A parabolic quantum dot with Rashba coupling in a magnetic field

An electron in the continuum plane has H = ½π² + 4.5r² + 2(σ_xπ_y − σ_yπ_x) + σ_z, with π = p + 1.25(−y, x) for a field B = 2.5, Pauli matrices σ and ħ = m = e = 1. Enclose E, the second level with J = L_z + σ_z/2 = −1/2.

Bounds, including intermediate ones, are rounded outwards (lower ones down, upper ones up). Relative gaps and percentages come from the printed numbers.

The Fock–Darwin frequencies are Ω = √(9 + 1.5625) = 3.25 and Ω ± B/2 = 4.5 and 2. With n₊ and n₋ circular quanta, L_z = n₊ − n₋ and the energy is 3.25 + 4.5n₊ + 2n₋ + σ_z. The coupling raises n₊ while turning ↑ to ↓, with the squared element (2·4.5)²(n₊ + 1)/3.25 = (324/13)(n₊ + 1), and raises n₋ while turning ↓ to ↑, with (64/13)(n₋ + 1). The sector is a chain with energies aᵢ and bonds bᵢ from i to i + 1:
i | n₊, n₋, spin | aᵢ | bᵢ²
0 | 0, 0, ↓ | 2.25 | 64/13
1 | 0, 1, ↑ | 6.25 | 324/13
2 | 1, 1, ↓ | 8.75 | 128/13
3 | 1, 2, ↑ | 12.75 | 648/13
4 | 2, 2, ↓ | 15.25 | 192/13
5 | 2, 3, ↑ | 19.25 | 972/13
6 | 3, 3, ↓ | 21.75 | 256/13
7 | 3, 4, ↑ | 25.75 | 1296/13
8 | 4, 4, ↓ | 28.25 | 320/13
9 | 4, 5, ↑ | 32.25 | 1620/13
10 | 5, 5, ↓ | 34.75 | 384/13
11 | 5, 6, ↑ | 38.75 | 1944/13

Cutting the chain gives upper bounds. For lower bounds, Cauchy–Schwarz trades each bond b of the tail for shifts −w and −b²/w of its two sites. If the tail then stays above ε, there are at most as many levels below ε as negative pivots dᵢ = aᵢ − ε − bᵢ²/dᵢ₊₁.

Keep 5 sites, with w alternating between 1.3 and 4.4 from b₄ on. Site 5 becomes 19.25 − 4.4 − (192/13)/1.3 ≥ 3.489, and site 6 becomes 21.75 − 1.3 − (972/13)/4.4 ≥ 3.456. Every two sites these rise by 2.7 and 0.84. At ε = 3.331:
  d₄ = 11.919 − 1.3 ≈ 10.619
  d₃ = 9.419 − (648/13)/10.619 ≈ 4.72494653
  d₂ = 5.419 − (128/13)/4.72494653 ≈ 3.33513433
  d₁ = 2.919 − (324/13)/3.33513433 ≈ −4.553885
  d₀ = −1.081 + (64/13)/4.553885 ≈ 0.000072
With one negative pivot, E ≥ 3.331. The plain cut at ε = 3.385 has
  d₄ = 11.865
  d₃ = 9.365 − (648/13)/11.865 ≈ 5.1639
  d₂ = 5.365 − (128/13)/5.1639 ≈ 3.45827
  d₁ = 2.865 − (324/13)/3.45827 ≈ −4.3418
  d₀ = −1.135 + (64/13)/4.3418 ≈ −0.0011
With two negative pivots, E ≤ 3.385.

Keep 10 sites, with w alternating between 4.1 and 0.95 from b₉ on. Site 10 becomes 34.75 − 0.95 − (1620/13)/4.1 ≥ 3.4060037, and site 11 becomes 38.75 − 4.1 − (384/13)/0.95 ≥ 3.5568825. Every two sites these rise by 0.42 and 1.3. At ε = 3.3323755:
  d₉ = 28.9176245 − 4.1 ≈ 24.8176245
  d₈ = 24.9176245 − (320/13)/24.8176245 ≈ 23.9257735
  d₇ = 22.4176245 − (1296/13)/23.9257735 ≈ 18.2508916
  d₆ = 18.4176245 − (256/13)/18.2508916 ≈ 17.33864665
  d₅ = 15.9176245 − (972/13)/17.33864665 ≈ 11.60533691
  d₄ = 11.9176245 − (192/13)/11.60533691 ≈ 10.645000458
  d₃ = 9.4176245 − (648/13)/10.645000458 ≈ 4.7350362706
  d₂ = 5.4176245 − (128/13)/4.7350362706 ≈ 3.3381992784
  d₁ = 2.9176245 − (324/13)/3.3381992784 ≈ −4.548399798
  d₀ = −1.0823755 + (64/13)/4.548399798 ≈ 0.000000092
With one negative pivot, E ≥ 3.3323755. The plain cut at ε = 3.3323775 has
  d₉ = 28.9176225
  d₈ = 24.9176225 − (320/13)/28.918 ≈ 24.0664
  d₇ = 22.4176225 − (1296/13)/24.0664 ≈ 18.27524
  d₆ = 18.4176225 − (256/13)/18.27524 ≈ 17.340082
  d₅ = 15.9176225 − (972/13)/17.340082 ≈ 11.60569187
  d₄ = 11.9176225 − (192/13)/11.60569187 ≈ 10.64503738
  d₃ = 9.4176225 − (648/13)/10.64503738 ≈ 4.735050512
  d₂ = 5.4176225 − (128/13)/4.735050512 ≈ 3.338203533
  d₁ = 2.9176225 − (324/13)/3.338203533 ≈ −4.54839228
  d₀ = −1.0823775 + (64/13)/4.54839228 ≈ −0.00000012
With two negative pivots, E ≤ 3.3323775.

In exact arithmetic, with gaps relative to the oscillator energy 3.25:
sites | first w | lower | upper | relative gap | seconds
2 | 6.2 | 2.3 | 7.3 | 1.5 | 0.04
3 | 2.3 | 3.26 | 3.96 | 0.22 | 0.04
4 | 4.8 | 3.31 | 3.64 | 0.10 | 0.04
5 | 1.3 | 3.331 | 3.385 | 0.017 | 0.04
6 | 4.4 | 3.331 | 3.349 | 0.0055 | 0.04
8 | 4.2 | 3.33237 | 3.33264 | 8.3e-5 | 0.05
10 | 4.1 | 3.3323755 | 3.3323775 | 6.2e-7 | 0.05
12 | 4.1 | 3.3323755492 | 3.3323755572 | 2.5e-9 | 0.04

The eigenstate's weights on sites 0 to 9 are about 0.4715, 0.1122, 0.2509, 0.1102, 0.0485, 0.0053, 0.0013, 7.8e-5, 1.4e-5 and 5.4e-7 (uncertified). They give ⟨σ_z⟩ ≈ −0.544. Second-order perturbation theory from site 1 gives 6.25 + (64/13)/4 − (324/13)/2.5 ≈ −2.488, which is below the best lower bound by 179% of 3.25.

The lowest level at six values of J:
J | without the coupling | lower | upper
3/2 | 8.75 | 2.55341 | 2.55342
1/2 | 4.25 | 0.06208 | 0.06209
−1/2 | 2.25 | 0.31082 | 0.31083
−3/2 | 4.25 | 1.48281 | 1.48282
−5/2 | 6.25 | 2.83348 | 2.83349
−7/2 | 8.25 | 4.27909 | 4.27910
Of these, J = 1/2 is the lowest.